Dicke model of 4 qubits with a direct dipole coupling

N = 4 qubits with Pauli matrices X, Y, Z couple to an untruncated mode through q = a + a† and y = ΣXᵢ/√N. In units of a's quantum,
H = a†a + 0.75ΣZᵢ + 0.3qy + 0.1y².
Enclose the ground energy E over all spin sectors, and ⟨q²⟩.

Bounds and percentage ranges are rounded outwards (lower ends down, upper ends up). Gaps and percentage errors come from the printed numbers.

With |A|² = A†A, a†a = |a − a†|²/4 + q²/4 − 1/2, so the commuting coordinates x = (q, y) have the potential xᵀKx/4, with K = [1, 0.6; 0.6, 0.4]. The qubits' splitting is Δ = 1.5. If their total spin were an oscillator (Holstein–Primakoff), the squared frequencies would be the eigenvalues of diag(1, 1.5)(K + diag(0, 1.5)), so z² − 3.85z + 2.31 = 0 and z ≈ 0.744, 3.11. The unrounded roots estimate E as (Σ√z − 2.5)/2 − 3 ≈ −2.9375846. A product state with ⟨X⟩ = 0, and each mode in its best Gaussian state, gives E ≤ −2.90000. Ritz's method on 405 permutation-symmetric states about it gives E ≤ −2.93739, a gain of C ≈ 0.0374.

From below, subtract |A|²/4 for one operator A on each mode and each qubit, as if the ground state were a Gaussian in x.
For a: A = (a − a†) + 0.959q + 0.233y. Its commutator leaves (0.959 − 1)/2 = −0.0205.
For a qubit: A = −icY + 1.196(X − y/√4) + (0.283q + 1.332y)/√4. Its own X has the weight 1.196 + (1.332 − 1.196)/4 = 1.23, so c = 1.5/1.23 ≈ 1.21951 makes the commutator supply 0.75Z. In the sum over the group, Σ(X − y/√N)² = N − y² and its cross terms cancel, so the group costs 4(c² + 1.196²)/4 ≤ 2.91763.
Let W's rows be the linear forms in x that end each A. What is left of K is
K + diag(0, 1.196²) − WᵀW = [0.00023, −0.000403; −0.000403, 0.001903].
That is positive semidefinite, with the nonzero pivots 2.3e-4, 0.0012, so E ≥ −0.0205 − 2.91763 = −2.93813.

With more digits, and with parts of W left out:
restriction | lower bound | gap/C | time
no x in the mode's A (adiabatic) | −3.405 | 13 | 10 ms
W diagonal | −3.230 | 7.8 | 10 ms
no q in the qubits' A | −2.991 | 1.4 | 20 ms
no y in the mode's A | −2.957 | 0.52 | 20 ms
no restriction | −2.93756 | 0.0045 | 20 ms
The oscillator estimate is too low by 0.065% to 0.53% of C.

Re-optimized squares give H + 0.01q² ≥ −2.9267 and H − 0.01q² ≥ −2.94869. Subtracting E ≤ −2.93739 and dividing shows 1.069 ≤ ⟨q²⟩ ≤ 1.13 in the ground state, where a's vacuum has 1.

With one thing changed, and C taken afresh in each row:
change | product state's energy (⟨X⟩ = 0) | oscillator estimate | E | gap/C
mode–qubit couplings × 0.25 | −2.9000000 | −2.9077689 | [−2.9066310, −2.9066229] | 0.0012
× 0.5 | −2.900000 | −2.913451 | [−2.912540, −2.912518] | 0.0018
× 0.75 | −2.900000 | −2.923219 | [−2.922682, −2.922621] | 0.0027
× 1.5 | −2.90000 | −2.98436 | [−2.98552, −2.98455] | 0.011
× 2 | −2.9000 | −3.0762 | [−3.0750, −3.0686] | 0.038
each N × 4 | −11.900000 | −11.937585 | [−11.937578, −11.937538] | 0.0011
each N × 20 | −59.9000000 | −59.9375846 | [−59.9375837, −59.9375754] | 2.2e-4